Onsager's bound for 20 ions in a round harmonic trap

20 classical point ions move in three dimensions, each of charge q = 1. A pair at distance r has the energy qq′/r, and the trap gives each particle ρ²/2, where ρ is its distance from the centre. A charge 30 of the same sign is fixed at the centre. Enclose the lowest energy E₀.

Bounds are rounded outwards (lower ones down, upper ones up). Gaps come from the printed bounds.

Onsager's idea is to smear each charge over a ball of radius a. By Newton's theorem that can only lower the repulsions, and it adds the self-energy 3q²/(5a). The result is a charged fluid, whose energy is convex in its density, so it can't lie below the fluid's equilibrium.

The fluid. A layer that encloses the charge y balances at ρ³ = y, and adds (3/2)(y²)^(1/3) per unit charge, whose integral is 0.9(y⁵)^(1/3). Here y runs from 30 to 50, so ρ runs from 3.1072 to 3.684 and the energy is 350.06.

Smearing also raises a particle's trap energy by (3/10)qa². The two costs are least at a³ = q, when the ball has the fluid's density, and then total 0.9q²/a. So a = 1, and with the unrounded a each particle costs 0.9. Subtracting 18.00 gives E₀ ≥ 332.06.

The best of 300 numerical descents gives 332.06 ≤ E₀ ≤ 336.37. Its particles lie at these ρ:
fluid | crystal | 2a | median distance to the nearest particle
3.11–3.68 | 20 at 3.35 | 2.00 | 2.64

No two balls overlap in it, so the whole gap is the smeared crystal's energy above the fluid's. Relative to the correlation energy, 13.69, by which the crystal undercuts the 350.06 of the fluid, the gap is 31%. Other shapes, each at its best size, do no better:
smearing | lower bound | gap
hollow spheres | 331.16 | 38%
Gaussian clouds | 331.45 | 36%

By the virial theorem the trap holds a third of E₀, so in any ground state its energy is between 110.68 and 112.13, and the root-mean-square ρ between 3.3268 and 3.3486.